Delsarte–Yudin bounds for 18 particles on the sphere S² with the harmonic contact repulsion max(0, 1 − r/1.4)²

N = 18 classical particles lie on the unit sphere in ℝ³, and r is the chord between two. The energy E sums max(0, 1 − r/1.4)² over all 153 pairs, and E₀ is its minimum. Particles may coincide.

Bounds are rounded outwards (lower ones down, upper ones up). Gaps and the slack on the trial come from the printed bounds, and shares of the slack are rounded so that they add up.

Write max(0, 1 − r/1.4)² as f(t), with t = x·y = 1 − r²/2. The zonal polynomials of S² are P₁ = t, P₂ = (3t² − 1)/2, P₃ = (5t³ − 3t)/2, P₄ = (35t⁴ − 30t² + 3)/8, P₅ = (63t⁵ − 70t³ + 15t)/8, … By the addition theorem, each structure factor S_k = 1 + (1/9) Σ_pairs P_k(t) is a sum of squares. For h = Σ c_k P_k,
E = 162 c₀ − 9 h(1) + Σ_pairs (f − h) + 9 Σ_(k≥1) c_k S_k,
so E₀ ≥ 162 c₀ − 9 h(1) if h ≤ f and c₁, c₂, … ≥ 0. Numerically f = 0.0817 + 0.197 P₁ + 0.210 P₂ + 0.149 P₃ + 0.0793 P₄ + 0.0427 P₅ + 0.0331 P₆ + 0.0286 P₇ + 0.0208 P₈ + … No coefficient with 1 ≤ k ≤ 20 is below −10⁻⁵.

Linear programs find h, and interval arithmetic proves h ≤ f. The dual optimum (uncertified) gives a particle w partners at each contact point t, and its first negative S_k shows the least degree worth trying next. Up to degree 1 nothing beats h = 0 noticeably.
degree | t (w) with w ≥ 0.01 | f(t) | lower bound | next S_k ≤ −0.002 (k ≤ 30) | seconds
2 | −1 (4.2), 0.25 (12.8) | 0, 0.016 | 1.80 | S₃ = −7.5 | 0.03
3 | −0.611 (8.3), 0.468 (8.7) | 0, 0.069 | 5.41 | S₄ = −4.5 | 0.02
4 | −1 (1.6), −0.433 (7.1), 0.159 (2.9), 0.606 (5.4) | 0, 0, 0.005, 0.134 | 6.595 | S₅ = −2.3 | 0.03
5 | −1 (1.2), −0.545 (6.1), 0.15 (5.6), 0.668 (4.1) | 0, 0, 0.005, 0.175 | 6.644 | S₇ = −2.5 | 0.03
7 | −0.933 (1.9), −0.493 (5.6), 0.138 (5.2), 0.657 (4.3) | 0, 0, 0.004, 0.167 | 6.660 | S₁₀ = −1.3 | 0.03
10 | −1 (0.47), −0.889 (1.7), −0.479 (5.5), 0.144 (5.1), 0.658 (4.3) | 0, 0, 0, 0.004, 0.167 | 6.6627 | S₁₁ = −2.4 | 0.04
14 | −0.935 (1.9), −0.508 (4.4), −0.354 (1.6), 0.144 (3.6), 0.338 (1.8), 0.68 (3.7) | 0, 0, 0, 0.004, 0.032, 0.184 | 6.6917 | S₁₉ = −1.1 | 0.05
30 | −0.946 (1.3), …, 0.127 (3.6), 0.287 (1.1), 0.44 (1), 0.683 (3.5) | 0, …, 0.003, 0.022, 0.06, 0.186 | 6.6949 | – | 0.09

The best of 300 descents has, numerically, the point group C2v and 6 kinds of site (4 + 4 + 4 + 2 + 2 + 2), with t from −0.976 to 0.737. Its S_k start 0.00039, 0.00013, 5.8×10⁻⁵, 0.0077, 0.44, 2.0, 0.24, 0.26. Its verified energy gives 6.6949 ≤ E₀ ≤ 6.7619. Random positions average 12.495, so the correlation energy (the amount that the upper bound saves) is 5.733. Relative to the correlation energy, the gap is 87% at degree 2, 24% at 3, 2.9% at 4, 2.1% at 5, 1.8% at 7, 1.7% at 10, 1.2% at 14 and 1.2% at 30.

A short certificate is exactly
h = 0.07352 + 0.1746 P₁ + 0.1767 P₂ + 0.1086 P₃ + 0.0374 P₄ + 0.0036 P₅ + 0.0015 P₇ + 0.0014 P₁₀ + 0.0024 P₁₁ + 0.001 P₁₂,
with h ≤ f proved on 19 subintervals. It has h(1) = 0.58072 against f(1) = 1, so E₀ ≥ 6.6837. Its slack on the trial is 0.0782. From unrounded values, the S_k supply 65.6% of that, including S₄ (3.3%), S₅ (18.2%), S₇ (4.2%), S₁₀ (27.9%), S₁₁ (8.6%) and S₁₂ (2.2%). The table shares out the rest, assigning the trial's pairs to the nearest local minimum of f − h.
t | P₁, P₂, P₃, P₄, P₅, P₇, P₁₀, P₁₁, P₁₂ | f | h | pairs | share of slack
−0.935 | −0.935, 0.811, −0.641, 0.44, −0.228, 0.153, −0.407, 0.385, −0.316 | 0 | −0.00007 | 21 | 8.0%
−0.5 | −0.5, −0.125, 0.438, −0.289, −0.09, −0.223, −0.188, −0.064, 0.234 | 0 | −0.00001 | 29 | 1.3%
−0.358 | −0.358, −0.308, 0.422, −0.034, −0.316, 0.114, 0.194, −0.214, −0.031 | 0 | −0.00001 | 24 | 2.2%
0.138 | 0.138, −0.471, −0.2, 0.305, 0.236, −0.252, −0.028, −0.236, −0.036 | 0.00386 | 0.00379 | 16 | 3.6%
0.34 | 0.34, −0.327, −0.412, −4×10⁻⁵, 0.329, −0.153, 0.222, 0.182, −0.085 | 0.03217 | 0.03208 | 34 | 4.9%
0.68 | 0.68, 0.194, −0.234, −0.424, −0.331, 0.208, 0.002, −0.2, −0.263 | 0.18367 | 0.18359 | 29 | 14.4%

The same h gives E₀ ≥ 0.03676N² − 0.29036N for every N.
N | lower | upper
16 | 4.7648 | 4.8349
17 | 5.6875 | 5.7561
18 | 6.6837 | 6.7619
19 | 7.7535 | 7.8493
20 | 8.8968 | 8.9911